Three strictly correlated electrons in a row of two model atoms

On a continuous line, the density ρ is a sum of normalized peaks, with weights 1.75 for exp(−|x|) and 1.25 for exp(−1.5|x − 2|). Pairs at distance d repel with w = 1/d. V is the least mean repulsion of any plan, a joint distribution of the three positions with density ρ.

Bounds on the repulsion are rounded outwards (lower ones down, upper ones up), but the terms of a sum to the nearest. Gaps come from the printed numbers.

Let N(x) be the mean number to the left of x. For falling, convex w, Seidl's plan is optimal (Colombo, De Pascale and Di Marino): draw t uniformly from (0, 1), and put the electrons where N(x) = t, t + 1 and t + 2. It keeps the count in every interval as steady as whole numbers allow. Here the electrons' territories meet at x = 0.11 and 1.71.

To bound its energy, cut t into K equal slices. Since w is convex, a pair's mean repulsion in a slice is at least w at its mean distance (Jensen), and at most the chord of w there, drawn across all distances that the positions' ranges allow (w at the least, if they are unbounded). For K = 5, with the chords from unrounded positions:
t | ranges of the positions | mean positions | repulsion ≥ | ≤
0 to 0.2 | −∞ to −1.49, 0.11 to 0.37, 1.71 to 1.94 | −2.49, 0.23, 1.83 | 0.368 + 0.231 + 0.625 ≥ 1.22 | 1.58
0.2 to 0.4 | −1.49 to −0.81, 0.37 to 0.69, 1.94 to 2.15 | −1.11, 0.53, 2.04 | 0.610 + 0.317 + 0.662 ≥ 1.58 | 1.68
0.4 to 0.6 | −0.81 to −0.41, 0.69 to 1.06, 2.15 to 2.44 | −0.59, 0.87, 2.29 | 0.685 + 0.347 + 0.704 ≥ 1.73 | 1.84
0.6 to 0.8 | −0.41 to −0.12, 1.06 to 1.42, 2.44 to 2.94 | −0.26, 1.24, 2.66 | 0.667 + 0.342 + 0.704 ≥ 1.71 | 1.83
0.8 to 1 | −0.12 to 0.11, 1.42 to 1.71, 2.94 to ∞ | −0.01, 1.57, 3.68 | 0.633 + 0.271 + 0.474 ≥ 1.37 | 1.83

Averaging over the slices, with the last upper bound standing for V in gap/V:
K | V ≥ | V ≤ | gap/V | time
1 | 1.47 | no bound | – | <0.01 s
2 | 1.49 | 2.90 | 91% | 0.01 s
5 | 1.522 | 1.752 | 15% | 0.02 s
20 | 1.5439 | 1.5645 | 1.3% | 0.05 s
100 | 1.54596 | 1.54778 | 0.12% | 0.2 s
500 | 1.546162 | 1.546362 | 0.013% | 1 s

The dual certificate is the Kantorovich potential u, whose slope at x is the leftward force from the other electrons when one is at x. With u(−∞) = 0, uncertified and from unrounded positions:
x | ρ | N(x) | the others | u′ | u
−4 | 0.016 | 0.016 | 0.1, 1.7 | 0.09 | 0.42
−3 | 0.044 | 0.044 | 0.2, 1.8 | 0.14 | 0.53
−2 | 0.12 | 0.120 | 0.3, 1.9 | 0.26 | 0.73
−1 | 0.33 | 0.329 | 0.6, 2.1 | 0.51 | 1.10
0 | 0.92 | 0.906 | 1.6, 3.5 | 0.48 | 1.66
1 | 0.53 | 1.568 | −0.5, 2.4 | 0.05 | 1.80
2 | 1.1 | 2.257 | −1.2, 0.5 | −0.51 | 1.66
3 | 0.25 | 2.817 | −0.1, 1.4 | −0.52 | 1.05
4 | 0.063 | 2.953 | 0.1, 1.7 | −0.25 | 0.69
5 | 0.016 | 2.987 | 0.1, 1.7 | −0.13 | 0.51

Moving the peaks, with their shapes fixed (K = 200):
centres | V ≥ | V ≤
0, 1 | 2.06786 | 2.06861
0, 1.5 | 1.78529 | 1.78602
0, 3 | 1.21100 | 1.21162
0, 4 | 1.01147 | 1.01204